An angle-dependent inverse-square term in three dimensions

(a) In polar coordinates in three dimensions, let K = −∇² − 4/r + V(θ)/r² with V = −9 cos θ − (1/2) cos³θ (ħ²/2m = 1). Decide whether K is bounded below, and if so enclose its lowest energy E₀.
(b) As in (a), with V = −9 cos θ − cos³θ.
(c) As in (a), with V = −9 cos θ − 9 cos³θ.

Bounds are rounded outwards (lower ones down, upper ones up). Gaps and percentages come from the rounded numbers as printed.

(a) Let Λ be the lowest level of the angular operator H = L² + V. The radial problem has Λ/r², so by Hardy's inequality K is bounded below if Λ > −1/4, and not if Λ < −1/4. The ground state of H has no node, so work among functions of θ alone. The angular Laplacian is Δψ = ψ″ + ψ′ cot θ, with weight sin θ. With c = cos θ ∈ [−1, 1], V = −c³/2 − 9c.

For real W(θ), integrating ‖ψ′ + Wψ‖² by parts gives H = A†A + U, with A = d/dθ + W and U = V + div W − W², where div W = W′ + W cot θ. As A†A ≥ 0, Λ ≥ inf U, and a number lies under U if the difference can be written with no negative term. With W = a sin θ, U = −c³/2 + a²c² + (2a − 9)c − a², and inf U is largest near a = 1.96. For W = 2 sin θ,
  div W = 4c and W² = 4 − 4c²
  U = −c³/2 + 4c² − 5c − 4
  U + 229/40 = −c³/2 + 4c² − 5c + 69/40 = (c − 2/3)²(4/3 − c/2) + 2(c − 3/4)² + 1/135 ≥ 0
so Λ ≥ −229/40 > −5.73.

Take ψ = 1 + 3c + 2c², so that ψ′ = (−4c − 3) sin θ. Averaging over the normalized measure, ⟨cⁿ⁺²⟩/⟨cⁿ⟩ = (n + 1)/(n + 3) and odd moments vanish, so ⟨c²⟩ = 1/3, ⟨c⁴⟩ = 1/5 and ⟨c⁶⟩ = 1/7. Then
  norm = ⟨4c⁴ + 12c³ + 13c² + 6c + 1⟩ = 4/5 + 13/3 + 1 = 92/15
  kinetic = ⟨−16c⁴ − 24c³ + 7c² + 24c + 9⟩ = −16/5 + 7/3 + 9 = 122/15
  potential = ⟨−2c⁷ − 6c⁶ − 85c⁵/2 − 111c⁴ − 235c³/2 − 54c² − 9c⟩ = −6/7 − 111/5 − 18 = −1437/35
and Λ ≤ (122/15 − 1437/35)/(92/15) = −3457/644 < −5.36.

So −5.73 ≤ Λ ≤ −5.36, a gap of 7.0% of Λ's distance from the Hardy limit (5.30). Numerically (uncertified) Λ ≈ −5.548. On the same scale the lower bound misses it by 3.4%, and the upper by 3.5%. As Λ < −1/4, K is unbounded below: shrinking a state sends its energy to −∞.

(b) With c = cos θ ∈ [−1, 1], V = −c³ − 9c.

With W = (bc + a) sin θ, U = b²c⁴ + (2ab − 1)c³ + (a² − b² + 3b)c² + (−2ab + 2a − 9)c − a² − b, and inf U is largest near a = 2.32 and b = −0.253. For W = (7/3 − 4c/15) sin θ,
  div W = −4c²/5 + 14c/3 + 4/15 and W² = −16c⁴/225 + 56c³/45 − 403c²/75 − 56c/45 + 49/9
  U = 16c⁴/225 − 101c³/45 + 343c²/75 − 139c/45 − 233/45
  U + 88/15 = (1 − c)[(324/155)(c − 31/54)² + c²(193/2325 − 16c/225)] ≥ 0
so Λ ≥ −88/15 > −5.867.

Take ψ = 1 + 4c + 4c², so that ψ′ = (−8c − 4) sin θ. Averaging over the normalized measure, ⟨cⁿ⁺²⟩/⟨cⁿ⟩ = (n + 1)/(n + 3) and odd moments vanish, so ⟨c²⟩ = 1/3, ⟨c⁴⟩ = 1/5 and ⟨c⁶⟩ = 1/7. Then
  norm = ⟨16c⁴ + 32c³ + 24c² + 8c + 1⟩ = 16/5 + 8 + 1 = 61/5
  kinetic = ⟨−64c⁴ − 64c³ + 48c² + 64c + 16⟩ = −64/5 + 16 + 16 = 96/5
  potential = ⟨−16c⁷ − 32c⁶ − 168c⁵ − 296c⁴ − 217c³ − 72c² − 9c⟩ = −32/7 − 296/5 − 24 = −3072/35
and Λ ≤ (96/5 − 3072/35)/(61/5) = −2400/427 < −5.620.

So −5.867 ≤ Λ ≤ −5.620, a gap of 4.4% of Λ's distance from the Hardy limit (5.58). Numerically (uncertified) Λ ≈ −5.8253. On the same scale the lower bound misses it by 0.75%, and the upper by 3.7%. As Λ < −1/4, K is unbounded below: shrinking a state sends its energy to −∞.

(c) With c = cos θ ∈ [−1, 1], V = −9c³ − 9c.

With W = a sin θ, U = −9c³ + a²c² + (2a − 9)c − a², and inf U is largest near a = 3.34. For W = (10/3) sin θ,
  div W = 20c/3 and W² = 100/9 − 100c²/9
  U = −9c³ + 100c²/9 − 7c/3 − 100/9
  U + 34/3 = −9c³ + 100c²/9 − 7c/3 + 2/9 = (1 − c)[9(c − 19/162)² + 287/2916] ≥ 0
so Λ ≥ −34/3 > −11.34.

Take ψ = 1 + 6c + 6c², so that ψ′ = (−12c − 6) sin θ. Averaging over the normalized measure, ⟨cⁿ⁺²⟩/⟨cⁿ⟩ = (n + 1)/(n + 3) and odd moments vanish, so ⟨c²⟩ = 1/3, ⟨c⁴⟩ = 1/5 and ⟨c⁶⟩ = 1/7. Then
  norm = ⟨36c⁴ + 72c³ + 48c² + 12c + 1⟩ = 36/5 + 16 + 1 = 121/5
  kinetic = ⟨−144c⁴ − 144c³ + 108c² + 144c + 36⟩ = −144/5 + 36 + 36 = 216/5
  potential = ⟨−324c⁷ − 648c⁶ − 756c⁵ − 756c⁴ − 441c³ − 108c² − 9c⟩ = −648/7 − 756/5 − 36 = −9792/35
and Λ ≤ (216/5 − 9792/35)/(121/5) = −8280/847 < −9.77.

So −11.34 ≤ Λ ≤ −9.77, a gap of 15% of Λ's distance from the Hardy limit (10.6). Numerically (uncertified) Λ ≈ −10.804. On the same scale the lower bound misses it by 5.1%, and the upper by 9.8%. As Λ < −1/4, K is unbounded below: shrinking a state sends its energy to −∞.